Magnetization curves of an Ising model on the ABC-stacked triangular lattice, with J₁, J₂, J₃, J₄ and J₅

The infinite ABC-stacked triangular lattice consists of the integer points (x, y, z) with x − y ≡ z mod 3, with metric R² = x² + xy + y² + 4z². Each site has a spin σ = ±1, and H = Σ J σᵢσⱼ, counting each pair once, with couplings labelled by symmetry class.

class | R² | example | pairs per site
1 | 3 | (0,0,0) to (1,1,0) | 3
2 | 5 | (0,0,0) to (1,0,1) | 3
3 | 8 | (0,0,0) to (0,2,1) | 3
4 | 9 | (0,0,0) to (3,0,0) | 3
5 | 11 | (0,0,0) to (2,1,1) | 6

Bound the least energy per site E₀ at each magnetization M from 0 to 1, for (J₁, J₂, J₃, J₄, J₅) = (6, −1, 1, 1, −1), (10, 1, 4, 1, −2), (6, 1, −1, −3, 1), (3, 2, 1, −3, 3) and (6, 4, 1, 1, 2).

With spatial averages M = ⟨σ⟩ and C = ⟨σᵢσⱼ⟩, the energy per site is E = 3J₁C₁ + 3J₂C₂ + 3J₃C₃ + 3J₄C₄ + 6J₅C₅. An inequality that holds in every state of a small cluster can be averaged over all the cluster's symmetry images. That makes it a linear constraint on these moments in any configuration, periodic or not. Below, a, b, c, … are the values on a cluster's sites, in order, and brackets give the classes of their pairs. Coexisting domains of two structures attain the chord between their points (M, E). Kanamori's method proves a chord to be E₀ by writing E minus the chord as a sum of nonnegative terms.

For (6, −1, 1, 1, −1), E = 18C₁ − 3C₂ + 3C₃ + 3C₄ − 6C₅. A search of periodic cells suggests these structures, with moments (M, C₁, C₂, C₃, C₄, C₅):
I: σ = −1 only where x + z ≡ 0 mod 2 (2-site cell); (0, −1/3, 1/3, −1, −1/3, 1/3); E = −13
II: σ = −1 only at (0,0,0), with periods (1,0,1), (3,−2,−1), (1,2,−1) (4-site cell); (1/2, 0, 1/3, 0, 0, 1/3); E = −3
III: σ = +1 everywhere; (1, 1, 1, 1, 1, 1); E = 15

On the pair a (0,0,0), b (0,2,1) [in class 3], L₁ = ⟨(1−a)(1−b)⟩ = 1 − 2M + C₃ ≥ 0.
On the centred triangle a (0,0,0), b (3,0,0), c (1,1,0), d (0,3,0) [ac, bc, cd in class 1; ab, ad, bd in 4], ⟨(a+b+c+d−1)²⟩ = 5 − 8M + 6C₁ + 6C₄ ≥ 1, as the sum is odd, so L₂ = 2 − 4M + 3C₁ + 3C₄ ≥ 0.
On the rhombus a (2,−1,0), b (0,0,0), c (3,0,0), d (1,1,0) [ab, ac, ad, bd, cd in 1; bc in 4], ⟨(a+b+c+d−1)²⟩ = 5 − 8M + 10C₁ + 2C₄ ≥ 1, so L₃ = 2 − 4M + 5C₁ + C₄ ≥ 0.
On the tetrahedron a (0,0,0), b (1,1,0), c (−1,2,0), d (0,−1,1) [ab, ac, bc in 1; ad in 2; bd, cd in 5], ⟨(a+b+c−d−1)²⟩ = 5 − 4M + 6C₁ − 2C₂ − 4C₅ ≥ 1, so L₄ = 2 − 2M + 3C₁ − C₂ − 2C₅ ≥ 0.
Chord I–II is exact, as E − (20M − 13) = 3L₁ + (1/2)L₂ + (3/2)L₃ + 3L₄ ≥ 0.
On (0,0,0), (3,0,0) [in class 4], L₅ = ⟨(1−a)(1−b)⟩ = 1 − 2M + C₄ ≥ 0.
On (0,0,0), (1,1,0) [in class 1], L₆ = ⟨(1−a)(1−b)⟩ = 1 − 2M + C₁ ≥ 0.
Chord II–III is exact, as E − (36M − 21) = 3L₁ + 3L₄ + 3L₅ + 9L₆ ≥ 0.

So in a field, with energy E − hM, M = 0 for 0 < h < 20, M = 1/2 for 20 < h < 36 and M = 1 for h > 36. A linear program at fixed M also bounds E₀, starting from the range that the one-site moment leaves each term alone (Fréchet's inequalities). The table gives its bound at the M of I and II as larger clusters are admitted, and the worst gap there, relative to the 13 by which I beats a random arrangement with the same M, which has E = 0.

M | 0 | 1/2 | gap
each term alone (Fréchet) | −33 | −9 | 154%
plus L on ≤ 4 sites | −13 | −3 | 0

For (10, 1, 4, 1, −2), E = 30C₁ + 3C₂ + 12C₃ + 3C₄ − 12C₅. The candidates are:
I: M = 0, E = −26
IV: σ = −1 only where 7x + 2y − z ≡ 0, 6 mod 18 (6-site cell); (1/3, −1/9, 1/9, −1/3, −1/9, 4/9); E = −38/3
II: M = 1/2, E = −3
V: σ = −1 only where 7x + 2y − z ≡ 0 mod 18 (6-site cell); (2/3, 1/3, 1/3, 1/3, 1/3, 2/3); E = 8
III: M = 1, E = 36

On the rectangle a (0,0,0), b (1,1,0), c (−1,1,1), d (0,2,1) [ab, cd in 1; ac, bd in 2; ad, bc in 3], ⟨(a+b+c+d−1)²⟩ = 5 − 8M + 4C₁ + 4C₂ + 4C₃ ≥ 1, so L₇ = 1 − 2M + C₁ + C₂ + C₃ ≥ 0.
Chord I–IV is exact, as E − (40M − 26) = 3L₁ + L₂ + 6L₄ + 9L₇ ≥ 0.
On the octahedron a (0,0,0), b (1,1,0), c (−1,2,0), d (1,0,1), e (−1,1,1), f (0,2,1) [ab, ac, bc, de, df, ef in 1; ad, ae, bd, bf, ce, cf in 2; af, be, cd in 3], ⟨(a+b+c+d+e+f−3)²⟩ = 15 − 36M + 12C₁ + 12C₂ + 6C₃ ≥ 1, so L₈ = 7 − 18M + 6C₁ + 6C₂ + 3C₃ ≥ 0.
Chord IV–II is exact, as E − (58M − 32) = (15/2)L₁ + L₂ + 6L₄ + (3/2)L₈ ≥ 0.
Chord II–V is exact, as E − (66M − 36) = (15/2)L₁ + 6L₄ + 3L₅ + 3L₆ + (3/2)L₈ ≥ 0.
On (0,0,0), (1,0,1) [in class 2], L₉ = ⟨(1−a)(1−b)⟩ = 1 − 2M + C₂ ≥ 0.
Chord V–III is exact, as E − (84M − 48) = 12L₁ + 6L₄ + 3L₅ + 12L₆ + 9L₉ ≥ 0.
So M = 0 for 0 < h < 40, M = 1/3 for 40 < h < 58, M = 1/2 for 58 < h < 66, M = 2/3 for 66 < h < 84 and M = 1 for h > 84. At M = 0 the linear program's bound, with Fréchet's inequalities always kept, drops from −26 to −138/5 without L₂, −186/5 without L₄ and −32 without L₇. No other single L matters there.

For (6, 1, −1, −3, 1), E = 18C₁ + 3C₂ − 3C₃ − 9C₄ + 6C₅. The candidates are:
VI: σ = −1 only where 2x + z ≡ 0, 1, 2 mod 6 (6-site cell); (0, −1/3, −1/9, −1/9, 1, −1/9); E = −47/3
VII: σ = −1 only where y ≡ 0 mod 3 (3-site cell); (1/3, −1/3, 1/9, 1/9, 1, 1/9); E = −43/3
VIII: σ = −1 only where 2x + z ≡ 0 mod 6 (6-site cell); (2/3, 1/3, 1/3, 1/3, 1, 1/3); E = −1
III: M = 1, E = 15

On (0,0,0), (0,3,0), (1,0,1) [ac in 2; ab in 4; bc in 5], (b+c−a)² ≥ 1 gives L₁₀ = 1 − C₂ − C₄ + C₅ ≥ 0.
On (0,0,0), (3,0,0), (0,2,1) [ac in 3; ab in 4; bc in 5], (b+c−a)² ≥ 1 gives L₁₁ = 1 − C₃ − C₄ + C₅ ≥ 0.
On (2,−1,0), (0,0,0), (1,1,0) [all pairs in class 1], (a+b+c)² ≥ 1 gives L₁₂ = 1 + 3C₁ ≥ 0.
On the sites of L₈, ⟨(a+b+c+d+e+f−1)²⟩ = 7 − 12M + 12C₁ + 12C₂ + 6C₃ ≥ 1, so L₁₃ = 1 − 2M + 2C₁ + 2C₂ + C₃ ≥ 0.
Chord VI–VII is exact, as E − (4M − 47/3) = L₁₀ + 5L₁₁ + (14/3)L₁₂ + 2L₁₃ + 3(1 − C₄) ≥ 0.
Chord VII–VIII is exact, as E − (40M − 83/3) = 14L₆ + (2/3)L₈ + L₁₀ + 5L₁₁ + 3(1 − C₄) ≥ 0.
Chord VIII–III is exact, as E − (48M − 33) = 18L₆ + 6L₉ + 3L₁₀ + 3L₁₁ + 3(1 − C₄) ≥ 0.
So M = 0 for 0 < h < 4, M = 1/3 for 4 < h < 40, M = 2/3 for 40 < h < 48 and M = 1 for h > 48. At M = 1/3 the linear program's bound drops from −43/3 to −15 without L₁₀ and −21 without L₁₁. No other single L matters there.

For (3, 2, 1, −3, 3), E = 9C₁ + 6C₂ + 3C₃ − 9C₄ + 18C₅. The candidates are:
IX: σ = −1 only where z ≡ 0 mod 2 (2-site cell); (0, 1, −1, −1, 1, −1); E = −27
X: σ = −1 only where 2x + z ≡ 0, 2 mod 6 (6-site cell); (1/3, 1/3, −1/3, −1/3, 1, −1/3); E = −15
VIII: M = 2/3, E = 3
III: M = 1, E = 27

On (0,0,0), (2,1,1) [in class 5], L₁₄ = ⟨(1−a)(1−b)⟩ = 1 − 2M + C₅ ≥ 0.
Chord IX–X is exact, as E − (36M − 27) = (9/2)L₉ + (15/2)L₁₀ + (3/2)L₁₁ + (9/2)L₁₃ + 9L₁₄ ≥ 0.
Chord X–VIII is exact, as E − (54M − 33) = (3/2)L₈ + (9/2)L₉ + (15/2)L₁₀ + (3/2)L₁₁ + 9L₁₄ ≥ 0.
Chord VIII–III is exact, as E − (72M − 45) = 3L₁ + 9L₆ + 15L₉ + 9L₁₀ + 9L₁₄ ≥ 0.
So M = 0 for 0 < h < 36, M = 1/3 for 36 < h < 54, M = 2/3 for 54 < h < 72 and M = 1 for h > 72. At M = 0 the linear program's bound drops from −27 to −31 without L₁₀ and −30 without L₁₁. No other single L matters there.

For (6, 4, 1, 1, 2), E = 18C₁ + 12C₂ + 3C₃ + 3C₄ + 12C₅. The candidates are:
XI: σ = −1 only where y ≡ 0 mod 2 (2-site cell); (0, −1/3, −1/3, 1, −1/3, −1/3); E = −12
XII: σ = −1 only at (0,0,0), (2,1,1), (0,1,2), with periods (4,−2,0), (2,2,0), (2,0,2) (8-site cell); (1/4, −1/6, −1/6, 1/2, −1/6, −1/6); E = −6
XIII: σ = −1 only at (0,0,0), with periods (2,0,−1), (2,−2,1), (0,2,1) (4-site cell); (1/2, 0, 0, 1, 0, 0); E = 3
XIV: σ = −1 only at (0,0,0), with periods (4,−2,0), (2,2,0), (2,0,2) (8-site cell); (3/4, 1/2, 1/2, 1/2, 1/2, 1/2); E = 24
III: M = 1, E = 48

On the tetrahedron a (0,0,0), b (0,3,0), c (1,0,1), d (−1,1,1) [cd in 1; ac, ad in 2; ab in 4; bc, bd in 5], ⟨(a+b+c+d−1)²⟩ = 5 − 8M + 2C₁ + 4C₂ + 2C₄ + 4C₅ ≥ 1, so L₁₅ = 2 − 4M + C₁ + 2C₂ + C₄ + 2C₅ ≥ 0.
On the sites of L₄, ⟨(a+b+c+d−1)²⟩ = 5 − 8M + 6C₁ + 2C₂ + 4C₅ ≥ 1, so L₁₆ = 2 − 4M + 3C₁ + C₂ + 2C₅ ≥ 0.
On a (0,0,0), b (1,1,0), c (−1,2,0), d (0,3,0), e (1,0,1), f (−1,1,1), g (2,1,1), k (0,2,1), add these lines, whose means follow the arrows:
  −(a + b + c + d + e + f + g + k) → −8M
  ab + ac + bc + bd + cd + ef + eg + ek + fk + gk → 10C₁
  ae + af + be + bg + bk + cf + ck + dk → 8C₂
  ak + bf + ce + dg → 4C₃
  ad + fg → 2C₄
  ag + cg + de + df → 4C₅
Over 2⁸ states the least sum is −4, so L₁₇ = 2 − 4M + 5C₁ + 4C₂ + 2C₃ + C₄ + 2C₅ ≥ 0.
Chord XI–XII is exact, as E − (24M − 12) = (3/2)L₁₅ + 3L₁₆ + (3/2)L₁₇ ≥ 0.
On the sites of L₁₇, add:
  −3(a + b + c + d + e + f + g + k) → −24M
  ab + ac + bc + bd + cd + ef + eg + ek + fk + gk → 10C₁
  ae + af + be + bg + bk + cf + ck + dk → 8C₂
  ak + bf + ce + dg → 4C₃
  ad + fg → 2C₄
  ag + cg + de + df → 4C₅
Over 2⁸ states the least sum is −8, so L₁₈ = 4 − 12M + 5C₁ + 4C₂ + 2C₃ + C₄ + 2C₅ ≥ 0.
Chord XII–XIII is exact, as E − (36M − 15) = (3/2)L₁₅ + 3L₁₆ + (3/2)L₁₈ ≥ 0.
On the sites of L₁₇, add:
  −5(a + b + c + d + e + f + g + k) → −40M
  ab + ac + bc + bd + cd + ef + eg + ek + fk + gk → 10C₁
  ae + af + be + bg + bk + cf + ck + dk → 8C₂
  ak + bf + ce + dg → 4C₃
  ad + fg → 2C₄
  ag + cg + de + df → 4C₅
Over 2⁸ states the least sum is −16, so L₁₉ = 8 − 20M + 5C₁ + 4C₂ + 2C₃ + C₄ + 2C₅ ≥ 0.
Chord XIII–XIV is exact, as E − (84M − 39) = (3/2)L₅ + (21/2)L₆ + 6L₉ + 9L₁₄ + (3/2)L₁₉ ≥ 0.
Chord XIV–III is exact, as E − (96M − 48) = 3L₁ + 3L₅ + 18L₆ + 12L₉ + 12L₁₄ ≥ 0.
So M = 0 for 0 < h < 24, M = 1/4 for 24 < h < 36, M = 1/2 for 36 < h < 84, M = 3/4 for 84 < h < 96 and M = 1 for h > 96. At M = 0 the linear program's bound drops from −12 to −14 without L₁₅, −14 without L₁₆ and −15 without L₁₇. No other single L matters there.

The searches whose results were kept took 0.5 s, with candidate clusters and inequalities already listed.